Three quarks of masses 3/2, 15 and 15 with a Coulomb strength of 0.1

In the 3D continuum (ħ = 1), with no exchange symmetry imposed, H = p₁²/3 + p₂²/30 + p₃²/30 + Σ (rᵢⱼ − 1/(10rᵢⱼ)). Bound the lowest energy E at zero total momentum.

Final and intermediate bounds are rounded outwards (lower ones down, upper ones up), with their coefficients rounded in the safe direction. Gaps come from the printed numbers.

1. Sharing the kinetic energy. Each of these momenta is conjugate to its pair's separation, and is squared using p₁ + p₂ + p₃ = 0:
k₁₂ = 5p₁/6 − p₂/6, k₁₂² = 5p₁²/6 + p₂²/6 − 5p₃²/36
k₁₃ = 5p₁/6 − p₃/6, k₁₃² = 5p₁²/6 − 5p₂²/36 + p₃²/6
k₂₃ = p₂/2 − p₃/2, k₂₃² = −p₁²/4 + p₂²/2 + p₃²/2
The kinetic energy is at least 0.208k₁₂² + 0.208k₁₃² + 0.0551k₂₃², term by term:
p₁²: (5/6)·0.208 + (5/6)·0.208 − (1/4)·0.0551 ≤ 1/3
p₂²: (1/6)·0.208 − (5/36)·0.208 + (1/2)·0.0551 ≤ 1/30
p₃²: −(5/36)·0.208 + (1/6)·0.208 + (1/2)·0.0551 ≤ 1/30

2. The pairs. H is at least the sum of three pair Hamiltonians, each its ak² plus its potential. If φu > 0 and Q = r(h − ε)(φu)/φ ≥ 0, then h ≥ ε, by Barta's inequality. The polynomial u is the series solution of Q = 0, cut off and rounded down.
As 0.208 ≥ 1/4.81, pairs 12 and 13 are each at least h/4.81, with h = −∇² − 0.481/r + 4.81r.
ε = 5.78, φ = exp(−3.3r): Q = −ru″ − (2 − 6.6r)u′ + (6.119 − 16.67r + 4.81r²)u.
Then u = 1 + 3.05r + 3.68r² + 2.08r³ gives Q ≥ 0.019 + 0.04295r + 0.1004r² + 7.236r³ − 16.98r⁴ + 10.00r⁵ ≥ 0, as 16.98² ≤ 4·7.236·10.00.
As 0.0551 ≥ 1/18.2, pair 23 is at least h/18.2, with h = −∇² − 1.82/r + 18.2r.
ε = 11.5, φ = exp(−5.4r): Q = −ru″ − (2 − 10.8r)u′ + (8.98 − 40.66r + 18.2r²)u.
Then u = 1 + 4.49r + 8.02r² + 6.74r³ gives Q ≥ 0.0322r + 0.0082r² + 34.52r³ − 128.1r⁴ + 122.6r⁵ ≥ 0, as 128.1² ≤ 4·34.52·122.6.
So E ≥ 5.78/4.81 + 5.78/4.81 + 11.5/18.2 ≥ 3.035.

3. A Gaussian. Take ψ = exp(−(r₁₂² + r₁₃² + 5r₂₃²)/2), and read its coefficients as conductances, with Laplacian
L = [2, −1, −1; −1, 6, −5; −1, −5, 6].
With node 3 grounded, its inverse is [6, 1; 1, 2]/11.
The resistances Rᵢⱼ are 6 (12), 6 (13) and 2 (23), over 11. Each component of rᵢⱼ has the variance Rᵢⱼ/2, so ⟨r⟩ = 2√(R/π) and ⟨1/r⟩ = 2/√(πR), while ⟨pᵢ²⟩ = 3Lᵢᵢ/2. The kinetic energy is (3/4)(2/(3/2) + 6/15 + 6/15) = 1.6, Σ⟨1/r⟩ = 2√(11/π)·(1/√6 + 1/√6 + 1/√2) ≥ 5.7019, and Σ⟨r⟩ = 2(√6 + √6 + √2)/√(11π) ≤ 2.1479.

4. The upper bound. Stretching that state by t gives ⟨H⟩ ≤ 1.6/t² + 2.1479t − 0.57019/t. At t = 1.06, E ≤ 3.163.

Result: 3.035 ≤ E ≤ 3.163. The gap is 9.0% of the trial state's kinetic energy, 1.6/1.06² ≈ 1.42. Exact pair levels, which guided each ε, would give 3.130, and a basis of Gaussians gives 3.139 (both uncertified).

Second case. With no exchange symmetry imposed, H = p₁²/3 + p₂²/30 + p₃²/30 + Σ (rᵢⱼ − 1/(4rᵢⱼ)).

1. Sharing the kinetic energy.
k₁₂ = 7p₁/8 − p₂/8, k₁₂² = 7p₁²/8 + p₂²/8 − 7p₃²/64
k₁₃ = 7p₁/8 − p₃/8, k₁₃² = 7p₁²/8 − 7p₂²/64 + p₃²/8
k₂₃ = p₂/2 − p₃/2, k₂₃² = −p₁²/4 + p₂²/2 + p₃²/2
The kinetic energy is at least 0.199k₁₂² + 0.199k₁₃² + 0.0604k₂₃², term by term:
p₁²: (7/8)·0.199 + (7/8)·0.199 − (1/4)·0.0604 ≤ 1/3
p₂²: (1/8)·0.199 − (7/64)·0.199 + (1/2)·0.0604 ≤ 1/30
p₃²: −(7/64)·0.199 + (1/8)·0.199 + (1/2)·0.0604 ≤ 1/30

2. The pairs.
As 0.199 ≥ 1/5.03, pairs 12 and 13 are each at least h/5.03, with h = −∇² − 1.2575/r + 5.03r.
ε = 4.76, φ = exp(−3.5r): Q = −ru″ − (2 − 7r)u′ + (5.7425 − 17.01r + 5.03r²)u.
Then u = 1 + 2.87r + 3.26r² + 1.71r³ gives Q ≥ 0.0025 + 0.000975r + 0.05185r² + 4.713r³ − 12.69r⁴ + 8.601r⁵ ≥ 0, as 12.69² ≤ 4·4.713·8.601.
As 0.0604 ≥ 1/16.6, pair 23 is at least h/16.6, with h = −∇² − 4.15/r + 16.6r.
ε = 4.0, φ = exp(−5.1r): Q = −ru″ − (2 − 10.2r)u′ + (6.05 − 30.01r + 16.6r²)u.
Then u = 1 + 3.02r + 3.17r² gives Q ≥ 0.01 + 0.045r + 9.816r² − 45.00r³ + 52.62r⁴ ≥ 0, as 45.00² ≤ 4·9.816·52.62.
So E ≥ 4.76/5.03 + 4.76/5.03 + 4.0/16.6 ≥ 2.133.

3. A Gaussian. Take ψ = exp(−(r₁₂² + r₁₃² + 6r₂₃²)/2), and read its coefficients as conductances, with Laplacian
L = [2, −1, −1; −1, 7, −6; −1, −6, 7].
With node 3 grounded, its inverse is [7, 1; 1, 2]/13.
The resistances Rᵢⱼ are 7 (12), 7 (13) and 2 (23), over 13. The kinetic energy is (3/4)(2/(3/2) + 7/15 + 7/15) = 1.7, Σ⟨1/r⟩ = 2√(13/π)·(1/√7 + 1/√7 + 1/√2) ≥ 5.9522, and Σ⟨r⟩ = 2(√7 + √7 + √2)/√(13π) ≤ 2.0986.

4. The upper bound. Stretching that state by t gives ⟨H⟩ ≤ 1.7/t² + 2.0986t − 1.4880/t. At t = 0.98, E ≤ 2.309.

Result: 2.133 ≤ E ≤ 2.309. The gap is 9.9% of the trial state's kinetic energy, 1.7/0.98² ≈ 1.77. Exact pair levels would give 2.216, and a basis of Gaussians gives 2.239 (both uncertified).